Temple's inequality for a hindered plane rotor

(a) A plane rotor has H = −d²/dθ² + V with V = (1/10) cos θ, on 2π-periodic functions and in units of its rotational constant. E₀ is its lowest energy among states odd in θ. Enclose E₀ from the mean and variance of H in simple states, with a proved bound on the next level.
(b) As in (a), with V = (1/5) cos θ.

Bounds are rounded outwards (lower ones down, upper ones up), and energy variances are rounded up. Gaps and percentages come from the rounded numbers as printed.

(a) Writing ψ = f(θ) sin θ turns H into −∇² + V on f, where ∇²f = f″ + 2f′ cot θ, with weight sin²θ, and V gains the constant 1. With c = cos θ ∈ [−1, 1] and the constant 1 included, V = c/10 + 1.

Let E₁ be the next level in this sector. Without V, level n is n(n + 2). Since
  V − 7/8 = c/10 + 1/8 ≥ 0
min–max gives E₁ ≥ 3 + 7/8 = 31/8.

If E₁ ≥ ρ, then (H − E₀)(H − ρ) ≥ 0, so a state of mean energy η < ρ and variance σ² gives Temple's bounds η − σ²/(ρ − η) ≤ E₀ ≤ η. Take ρ = 31/8.

For f = 1 − c/25, (H − 1)f = −c²/250 − c/50. Averaging over the normalized measure, ⟨cⁿ⁺²⟩/⟨cⁿ⟩ = (n + 1)/(n + 4) and odd moments vanish, so ⟨c²⟩ = 1/4 and ⟨c⁴⟩ = 1/8. Then
  ‖f‖² = ⟨c²/625 − 2c/25 + 1⟩ = 1/2500 + 1 = 2501/2500
  (f, (H − 1)f) = ⟨c³/6250 − 2c²/625 − c/50⟩ = −1/1250
  ‖(H − 1)f‖² = ⟨c⁴/62500 + c³/6250 + c²/2500⟩ = 1/500000 + 1/10000 = 51/500000
so η = 1 + (−1/1250)/(2501/2500) = 2499/2501 and σ² = (51/500000)/(2501/2500) − (2/2501)² < 0.000102. Thus E₀ ≥ 2499/2501 − 0.000102/(31/8 − 2499/2501) > 0.999164.

So 0.999164 ≤ E₀ ≤ 0.999201, a gap of 0.0034% of the height above the bottom of the well (1.10). Numerically (uncertified) E₀ ≈ 0.9991668. On the same scale the lower bound misses it by 0.00025%, and the upper by 0.0031%. With the numerical E₁ ≈ 4.000 for ρ, this state would give about 0.9991663 (uncertified).

(b) With c = cos θ ∈ [−1, 1] and the constant 1 included, V = c/5 + 1.

Without V, level n is n(n + 2). Since
  V − 4/5 = c/5 + 1/5 = (1/5)(c + 1) ≥ 0
min–max gives E₁ ≥ 3 + 4/5 = 19/5.

Take ρ = 19/5.

For f = 1 − c/15, (H − 1)f = −c²/75. Averaging over the normalized measure, ⟨cⁿ⁺²⟩/⟨cⁿ⟩ = (n + 1)/(n + 4) and odd moments vanish, so ⟨c²⟩ = 1/4 and ⟨c⁴⟩ = 1/8. Then
  ‖f‖² = ⟨c²/225 − 2c/15 + 1⟩ = 1/900 + 1 = 901/900
  (f, (H − 1)f) = ⟨c³/1125 − c²/75⟩ = −1/300
  ‖(H − 1)f‖² = ⟨c⁴/5625⟩ = 1/45000
so η = 1 + (−1/300)/(901/900) = 898/901 and σ² = (1/45000)/(901/900) − (3/901)² < 0.0000112. Thus E₀ ≥ 898/901 − 0.0000112/(19/5 − 898/901) > 0.9966663.

So 0.9966663 ≤ E₀ ≤ 0.9966704, a gap of 0.00034% of the height above the bottom of the well (1.20). Numerically (uncertified) E₀ ≈ 0.99666898. On the same scale the lower bound misses it by 0.00022%, and the upper by 0.00012%. With the numerical E₁ ≈ 4.001 for ρ, this state would give about 0.99666664 (uncertified).